Handy–Bessis bounds for a superconducting island with Josephson energy 6 cos φ + cos 2φ + cos 4φ

A superconducting island has H = 4n² + V in units of its charging energy e²/2C, with V = 6 cos φ + cos 2φ + cos 4φ. The phase φ has period 2π, and n = −i d/dφ counts Cooper pairs, with no cut-off. V has local minima of −5.37 at φ ≈ ±2.47; a local maximum of −4.00 at φ = π; a local maximum of 8.00 at φ = 0. Bound the lowest level, E₀.

Bounds, including derived ones, are rounded outwards (lower ones down, upper ones up). Widths come from the printed numbers.

The lowest state has no node, so cₜ = ∫ψ cos tφ dφ are the moments of a positive measure. For a test function h, (H − E)h = R with
  R = −4h″ + (6 cos φ + cos 2φ + cos 4φ − E)h.
At E = E₀, ∫Rψ dφ = 0. Taking h = cos tφ gives
  0.5cₜ₊₄ + 0.5cₜ₊₂ + 3cₜ₊₁ + [4t² − E]cₜ + 3cₜ₋₁ + 0.5cₜ₋₂ + 0.5cₜ₋₄ = 0
With c₀ = 1, in terms of E, c₁, c₂ and c₃,
  c₄ = E − 6c₁ − c₂
  c₅ = −6 − 9c₁ + 2Ec₁ − 6c₂ − 2c₃
  c₆ = −1 − E − 32c₂ + 2Ec₂ − 6c₃
  c₇ = 6 − 6E + 43c₁ − 2Ec₁ + 6c₂ − 70c₃ + 2Ec₃
  c₈ = 36 − 127E + 2E² + 822c₁ − 24Ec₁ + 195c₂ − 4Ec₂ + 12c₃

Their Toeplitz matrix must be positive. Where that fails, some h has R > 0, which the integral above forbids at E₀. At E = −4,
  h = 140 − 100 cos φ + cos 2φ
  h″ = 100 cos φ − 4 cos 2φ
  R = 260.5 − 7 cos φ − 139.5 cos 2φ − 97 cos 3φ + 140.5 cos 4φ − 50 cos 5φ + 0.5 cos 6φ
R is positive, with minimum 13 at φ ≈ ±2.42. As h > 0 too, the local energy E + R/h exceeds E, and E₀ > −4 (Barta).
At E = −2.63,
  h = 10286 − 9000 cos φ + 850 cos 2φ + 180 cos 3φ − 170 cos 4φ + 50 cos 5φ − cos 6φ
  h″ = 9000 cos φ − 3400 cos 2φ − 1620 cos 3φ + 2720 cos 4φ − 1250 cos 5φ + 36 cos 6φ
  R = 392.18 + 301 cos φ + cos 2φ + 18.4 cos 3φ + 73.4 cos 4φ + 208.5 cos 5φ + 343.37 cos 6φ + 112 cos 7φ − 85.5 cos 8φ + 25 cos 9φ − 0.5 cos 10φ
R is positive, with minimum 9.2 at φ ≈ ±2.48. Also h > 0, so E₀ > −2.63.
At E = −1,
  h = −14 + 20 cos φ − cos 2φ
  h″ = −20 cos φ + 4 cos 2φ
  R = 45.5 + 23 cos φ + 28.5 cos 2φ + 17 cos 3φ − 14.5 cos 4φ + 10 cos 5φ − 0.5 cos 6φ
R is positive, with minimum 2.3 at φ ≈ ±1.63. Here h changes sign at φ ≈ ±0.797. Kept only where h < 0, so that hR < 0, the test function is a trial state of energy below E, so E₀ < −1.
At E = −2.596,
  h = −6090 + 5410 cos φ − 514 cos 2φ − 108 cos 3φ + 100 cos 4φ − 30 cos 5φ + cos 6φ
  h″ = −5410 cos φ + 2056 cos 2φ + 972 cos 3φ − 1600 cos 4φ + 750 cos 5φ − 36 cos 6φ
  R = 213.36 + 184.36 cos φ + 51.156 cos 2φ − 15.368 cos 3φ − 100.9 cos 4φ − 123.88 cos 5φ − 150.404 cos 6φ − 66 cos 7φ + 50.5 cos 8φ − 15 cos 9φ + 0.5 cos 10φ
R is positive, with minimum 8.8 at φ ≈ ±2.81. Here h < 0, so the local energy E + R/h is below E, and E₀ < −2.596.
The table has the best bounds found as more moments are used, each with an exactly checked h. Diagonalization guides the search for E. The interval's width is relative to the first excitation energy, E₁ − E₀ ≈ 5.39.

moments up to | largest parity block | E₀ | width | seconds
harmonic 4 | 3 | [−5.4, 8.1] | 2.5 | 0.03
harmonic 6 | 4 | [−3.8, −1.5] | 0.43 | 0.03
harmonic 8 | 5 | [−2.89, −2.28] | 0.11 | 0.03
harmonic 10 | 6 | [−2.624, −2.600] | 0.0045 | 0.04
harmonic 12 | 7 | [−2.6133, −2.6103] | 5.6×10⁻⁴ | 0.05
harmonic 14 | 8 | [−2.611872, −2.611817] | 1.0×10⁻⁵ | 0.06
harmonic 16 | 9 | [−2.6118469, −2.6118424] | 8.3×10⁻⁷ | 0.07
harmonic 20 | 11 | [−2.61184464, −2.61184463] | 1.9×10⁻⁹ | 0.1

Perturbation theory about the free island multiplies its lowest state by 1 + h₁ + h₂ + …, with
  h₁ = (−96 cos φ − 4 cos 2φ − cos 4φ)/64
  h₂ = (1728000 cos φ + 2091600 cos 2φ + 355200 cos 3φ + 3600 cos 4φ + 58752 cos 5φ + 2000 cos 6φ + 225 cos 8φ)/7372800
Its partial sums, of the terms as rounded, compare with the best bounds on E₀ as follows.

order | energy term | sum | (sum − nearer bound)/(E₁ − E₀)
0 and 1 | 0 | 0 | 0.48
2 | −581/128 ≈ −4.539 | −4.539 | −0.36
3 | 1731/2048 ≈ 0.845 | −3.694 | −0.20
4 | ≈ 4.317 | 0.623 | 0.60
5 | ≈ −2.342 | −1.719 | 0.17
6 | ≈ −8.462 | −10.181 | −1.4

Let E* be the lowest level for V = 6 cos φ + 0.5 cos 2φ + cos 4φ. With test functions h,
  R = −4h″ + (6 cos φ + 0.5 cos 2φ + cos 4φ − E)h
  0.5cₜ₊₄ + 0.25cₜ₊₂ + 3cₜ₊₁ + [4t² − E]cₜ + 3cₜ₋₁ + 0.25cₜ₋₂ + 0.5cₜ₋₄ = 0
  c₄ = E − 6c₁ − 0.5c₂
  c₅ = −6 − 8.5c₁ + 2Ec₁ − 6c₂ − 1.5c₃
  c₆ = −0.5 − 0.5E − 3c₁ − 32.75c₂ + 2Ec₂ − 6c₃
At E = −2.73,
  h = 2048 − 1864 cos φ + 236 cos 2φ + 20 cos 3φ − 33 cos 4φ + 10 cos 5φ − cos 6φ
  h″ = 1864 cos φ − 944 cos 2φ − 180 cos 3φ + 528 cos 4φ − 250 cos 5φ + 36 cos 6φ
  R = 41.54 + 5.28 cos φ + 21.53 cos 2φ − 11.9 cos 3φ − 5.34 cos 4φ − 1.7 cos 5φ − 6.98 cos 6φ + 9.5 cos 7φ − 16.75 cos 8φ + 5 cos 9φ − 0.5 cos 10φ
R is positive, with minimum 2.9 at φ ≈ ±2.29. Also h > 0, so E* > −2.73.
At E = −2.704,
  h = −2045 + 1870 cos φ − 235 cos 2φ − 20 cos 3φ + 33 cos 4φ − 10 cos 5φ + cos 6φ
  h″ = −1870 cos φ + 940 cos 2φ + 180 cos 3φ − 528 cos 4φ + 250 cos 5φ − 36 cos 6φ
  R = 38.07 + 8.98 cos φ + 23.31 cos 2φ + 19.92 cos 3φ + 7.732 cos 4φ + 4.96 cos 5φ + 7.454 cos 6φ − 9.5 cos 7φ + 16.75 cos 8φ − 5 cos 9φ + 0.5 cos 10φ
R is positive, with minimum 4.7 at φ ≈ ±2.74. Here h < 0, so the local energy E + R/h is below E, and E* < −2.704.
Moments up to harmonic 20 put E* in [−2.71614428, −2.71614426], and E* − E₀ in [−0.10429965, −0.10429962].